Traces of powers of H for the cluster model in a field on a star with three arms

Each site has a spin ½ with Pauli matrices X, Y, Z, and a string is a product of these. From symmetries and four moments of the spectrum, bound the lowest eigenvalue E₀ of
  (a) H = −2X₁Z₂Z₃Z₄ − 2Z₁X₂ − 2Z₁X₃ − 3Z₁X₄ − Y₁ − Y₂ − Y₃ − 3Y₄
  (b) H = −X₁Z₂Z₃Z₄ − Z₁X₂ − Z₁X₃ − Z₁X₄ − Y₁ − Y₂ − Y₃ − Y₄

Bounds are rounded outwards (lower ones down, upper ones up). Percentages come from the rounded numbers as printed.

(a) Let τ be the trace divided by 16, which picks out the constant term. Then τ(H) = 0 and τ(H²) = 4 + 4 + 4 + 9 + 1 + 1 + 1 + 9 = 33. The commuting pairs give
  2(−2X₁Z₂Z₃Z₄)(−2Z₁X₂) = 8Y₁Y₂Z₃Z₄
  2(−2X₁Z₂Z₃Z₄)(−2Z₁X₃) = 8Y₁Z₂Y₃Z₄
  2(−2X₁Z₂Z₃Z₄)(−3Z₁X₄) = 12Y₁Z₂Z₃Y₄
  2(−2Z₁X₂)(−2Z₁X₃) = 8X₂X₃
  2(−2Z₁X₂)(−3Z₁X₄) = 12X₂X₄
  2(−2Z₁X₂)(−Y₃) = 4Z₁X₂Y₃
  2(−2Z₁X₂)(−3Y₄) = 12Z₁X₂Y₄
  2(−2Z₁X₃)(−3Z₁X₄) = 12X₃X₄
  2(−2Z₁X₃)(−Y₂) = 4Z₁Y₂X₃
  2(−2Z₁X₃)(−3Y₄) = 12Z₁X₃Y₄
  2(−3Z₁X₄)(−Y₂) = 6Z₁Y₂X₄
  2(−3Z₁X₄)(−Y₃) = 6Z₁Y₃X₄
  2(−Y₁)(−Y₂) = 2Y₁Y₂
  2(−Y₁)(−Y₃) = 2Y₁Y₃
  2(−Y₁)(−3Y₄) = 6Y₁Y₄
  2(−Y₂)(−Y₃) = 2Y₂Y₃
  2(−Y₂)(−3Y₄) = 6Y₂Y₄
  2(−Y₃)(−3Y₄) = 6Y₃Y₄
so H² = 33 + 8Y₁Y₂Z₃Z₄ + 8Y₁Z₂Y₃Z₄ + 12Y₁Z₂Z₃Y₄ + 8X₂X₃ + 12X₂X₄ + 4Z₁X₂Y₃ + 12Z₁X₂Y₄ + 12X₃X₄ + 4Z₁Y₂X₃ + 12Z₁X₃Y₄ + 6Z₁Y₂X₄ + 6Z₁Y₃X₄ + 2Y₁Y₂ + 2Y₁Y₃ + 6Y₁Y₄ + 2Y₂Y₃ + 6Y₂Y₄ + 6Y₃Y₄. Pairing equal strings, τ(H³) = 0 and τ(H⁴) = 33² + 8² + 8² + 12² + 8² + 12² + 4² + 12² + 12² + 4² + 12² + 6² + 6² + 2² + 2² + 6² + 2² + 6² + 6² = 2225.

By Samuelson's inequality, a value taken by a fraction w of a list is within √(variance·(1/w − 1)) of its mean. With w = 1/16, E₀ ≥ −√(33·15) = −3√55 ≥ −22.2486.

The string X₁X₂X₃X₄ anticommutes with every term, so −E₀ is a level of equal multiplicity, and E₀² fills at least 1/8 of the spectrum of H². For H², the variance is τ(H⁴) − τ(H²)². Here the mean is 33 and the variance is 2225 − 1089 = 1136. So E₀² ≤ 33 + √(1136·7) = 33 + 4√497, and E₀ ≥ −11.0533.

The best mixed state proportional to (H − b)² has as its energy the lower root of τ(H²)x² − τ(H³)x − τ(H²)². From 33x² − 1089 = 0, E₀ ≤ −√33 ≤ −5.7445. To do better, start from the state with Z₁X₂ = Z₁X₃ = Z₁X₄ = X₁Z₂Z₃Z₄ = 1. With c = cos θ and s = sin θ, U = exp(iθG/2) has U†PU = cP + i·sPG if P anticommutes with G. Apply U in turn for
  G = Z₁Z₄, c₁ = 15/17, s₁ = −8/17
  G = Z₁Z₃, c₂ = 24/25, s₂ = −7/25
  G = Z₁Z₂, c₃ = 24/25, s₃ = −7/25
Only products of the fixed strings have nonzero means in the starting state, so ⟨X₁Z₂Z₃Z₄⟩ = c₁c₂c₃ = 1728/2125, ⟨Z₁X₂⟩ = c₃ = 24/25, ⟨Z₁X₃⟩ = c₂ = 24/25, ⟨Z₁X₄⟩ = c₁ = 15/17, ⟨Y₁⟩ = s₁s₂s₃ = −392/10625, ⟨Y₂⟩ = −s₃ = 7/25, ⟨Y₃⟩ = −s₂ = 7/25, ⟨Y₄⟩ = −s₁ = 8/17. This gives ⟨H⟩ = −2·(1728/2125) − 2·(24/25) − 2·(24/25) − 3·(15/17) + 392/10625 − 7/25 − 7/25 − 3·(8/17) ≤ −10.0482.

Hence −11.0533 ≤ E₀ ≤ −10.0482, a gap of 10% of the trial energy's depth below the spectrum's mean (at 0). Numerically (uncertified) E₀ ≈ −10.1215, so the lower bound has 93% of the slack.

(b) Here τ(H²) = 1 + 1 + 1 + 1 + 1 + 1 + 1 + 1 = 8. The commuting pairs give
  2(−X₁Z₂Z₃Z₄)(−Z₁X₂) = 2Y₁Y₂Z₃Z₄
  2(−X₁Z₂Z₃Z₄)(−Z₁X₃) = 2Y₁Z₂Y₃Z₄
  2(−X₁Z₂Z₃Z₄)(−Z₁X₄) = 2Y₁Z₂Z₃Y₄
  2(−Z₁X₂)(−Z₁X₃) = 2X₂X₃
  2(−Z₁X₂)(−Z₁X₄) = 2X₂X₄
  2(−Z₁X₂)(−Y₃) = 2Z₁X₂Y₃
  2(−Z₁X₂)(−Y₄) = 2Z₁X₂Y₄
  2(−Z₁X₃)(−Z₁X₄) = 2X₃X₄
  2(−Z₁X₃)(−Y₂) = 2Z₁Y₂X₃
  2(−Z₁X₃)(−Y₄) = 2Z₁X₃Y₄
  2(−Z₁X₄)(−Y₂) = 2Z₁Y₂X₄
  2(−Z₁X₄)(−Y₃) = 2Z₁Y₃X₄
  2(−Y₁)(−Y₂) = 2Y₁Y₂
  2(−Y₁)(−Y₃) = 2Y₁Y₃
  2(−Y₁)(−Y₄) = 2Y₁Y₄
  2(−Y₂)(−Y₃) = 2Y₂Y₃
  2(−Y₂)(−Y₄) = 2Y₂Y₄
  2(−Y₃)(−Y₄) = 2Y₃Y₄
so H² = 8 + 2Y₁Y₂Z₃Z₄ + 2Y₁Z₂Y₃Z₄ + 2Y₁Z₂Z₃Y₄ + 2X₂X₃ + 2X₂X₄ + 2Z₁X₂Y₃ + 2Z₁X₂Y₄ + 2X₃X₄ + 2Z₁Y₂X₃ + 2Z₁X₃Y₄ + 2Z₁Y₂X₄ + 2Z₁Y₃X₄ + 2Y₁Y₂ + 2Y₁Y₃ + 2Y₁Y₄ + 2Y₂Y₃ + 2Y₂Y₄ + 2Y₃Y₄. Pairing equal strings, τ(H³) = 0 and τ(H⁴) = 8² + 2² + 2² + 2² + 2² + 2² + 2² + 2² + 2² + 2² + 2² + 2² + 2² + 2² + 2² + 2² + 2² + 2² + 2² = 136.

With w = 1/16, E₀ ≥ −√(8·15) = −2√30 ≥ −10.9545.

The string X₁X₂X₃X₄ anticommutes with every term, so E₀² fills at least 1/8 of the spectrum of H². Here the mean is 8 and the variance is 136 − 64 = 72. So E₀² ≤ 8 + √(72·7) = 8 + 6√14, and E₀ ≥ −5.5182.

From 8x² − 64 = 0, E₀ ≤ −2√2 ≤ −2.8284. To do better, start from the state with Z₁X₂ = Z₁X₃ = Z₁X₄ = X₁Z₂Z₃Z₄ = 1. Apply U in turn for
  G = Z₁Z₃, c₁ = 15/17, s₁ = −8/17
  G = Z₁Z₄, c₂ = 15/17, s₂ = −8/17
  G = Z₁Z₂, c₃ = 12/13, s₃ = −5/13
  G = X₁X₂, c₄ = 40/41, s₄ = 9/41
Then ⟨X₁Z₂Z₃Z₄⟩ = c₁c₂c₃c₄ = 108000/154037, ⟨Z₁X₂⟩ = c₃c₄ − s₁s₂s₃s₄ = 141600/154037, ⟨Z₁X₃⟩ = c₁c₄ = 600/697, ⟨Z₁X₄⟩ = c₂c₄ = 600/697, ⟨Y₁⟩ = s₁s₂s₃c₄ + c₃s₄ = 18412/154037, ⟨Y₂⟩ = −s₃c₄ − s₁s₂c₃s₄ = 50888/154037, ⟨Y₃⟩ = −s₁ = 8/17, ⟨Y₄⟩ = −s₂ = 8/17. This gives ⟨H⟩ = −108000/154037 − 141600/154037 − 600/697 − 600/697 − 18412/154037 − 50888/154037 − 8/17 − 8/17 ≤ −4.7331.

Hence −5.5182 ≤ E₀ ≤ −4.7331, a gap of 17% of the trial energy's depth below the spectrum's mean (at 0). Numerically E₀ ≈ −4.7522, so the lower bound has 98% of the slack.